Extinction rate of a population with double branching and death by crowding

Each site of an infinite chain is empty (0) or holds a particle (1). Strings of adjacent sites change as follows:
1 → 0 at rate 1
010 → 111 at rate 0.5
111 → 101 at rate 0.25
Bound the gap α above the empty state: the supremum of the rates at which the mean particle number decays exponentially from every finite start.

Bounds are rounded outwards (lower ones down, upper ones up). The percentage width comes from the printed bounds.

Let [w] count the occurrences of a pattern w, with * for any site, and let a prime denote the expected rate of change. Empty sites can be eliminated, as in [10] = [1] − [11]. Then
[1]′ = −2[11] + 0.75[111]
[11]′ = [1] − 4[11] + [1*1] − 0.5[111] − 0.5[1*11] − 0.5[11*1] + [1111]
[111]′ = 0.5[1] − [11] + [1*1] − 3.75[111] − 0.5[1111] − [11*11] + [11111]

Lower bounds. These equations need not close. It is enough to find a combination F, at least a multiple of the particle number, with F′ ≤ −γF in every finite configuration; then α ≥ γ.
- F = [1] has F′ = −2[11] + 0.75[111]. On the configurations 1, 11, 101, 111, 1001, 1011, 1101, 1111, −F′/F is 0, 1.00, 0, 1.08, 0, 0.67, 0.67, 1.13. In general −F′ = 1.25[11] + 0.75[011] ≥ 0, which does not show decay.
- F = 5[1] − 2[11] = 3[1] + 2[01] has F′ = −2[1] − 2[11] − 2[1*1] + 4.75[111] + [1*11] + [11*1] − 2[1111]. On the configurations 1, 11, 101, 111, 1001, 1011, 1101, 1111, −F′/F is 0.40, 0.75, 0.60, 0.66, 0.40, 0.69, 0.69, 0.61. In general −F′ − 0.4F = 0.05[11] + 1.75[011] + [101] + [0011] + [0101] ≥ 0, so α ≥ 0.4.
- F = 30[1] − 19[11] + 6[111] = 17[1] + 7[01] + 6[010] has F′ = −16[1] + 10[11] − 13[1*1] + 9.5[111] + 9.5[1*11] + 9.5[11*1] − 22[1111] − 6[11*11] + 6[11111]. On the configurations 1, 11, 101, 111, 1001, 1011, 1101, 1111, −F′/F is 0.53, 0.54, 0.75, 0.54, 0.53, 0.58, 0.58, 0.59. In general −F′ − 0.53F = 0.1[1] + 0.07[11] + 0.32[111] + 3.5[0101] + 3.5[1010] + 3[1111] + 6[01010] ≥ 0, so α ≥ 0.53.

Upper bounds. Ending the process once its particles span more than 3 sites only speeds the decay. The shapes 1, 11, 101, 111 then have the generator G = [[−1.5,0,0,0.5], [2,−2,0,0], [2,0,−3,0], [0,2,1.25,−3.25]]. The vector f = (15, 23, 13, 24) has −Gf = (10.5, 16, 9, 15.75) ≤ 0.700f, so α ≤ 0.700. Widths 2, 4, 6, 9, 12 with f optimized give 1.50, 0.595, 0.5674, 0.56417, 0.564057 (the last in 3 s).

An F with F′ ≥ −γF likewise gives α ≤ γ. Linear programs over the patterns up to each length, verified in integers, give:
length | α ≥ | α ≤ | seconds
1 | none | 1.25 | 0.1
2 | 0.403 | 0.764 | 0.1
3 | 0.536 | 0.638 | 0.1
4 | 0.5600 | 0.588 | 0.2
5 | 0.56372 | 0.5712 | 0.2
6 | 0.564010 | 0.5663 | 0.5
8 | 0.564040 | 0.56427 | 12

So 0.564040 ≤ α ≤ 0.564057, a width of 0.0030% of the upper bound. Of the lengths tried, 2 is the first to prove exponential extinction.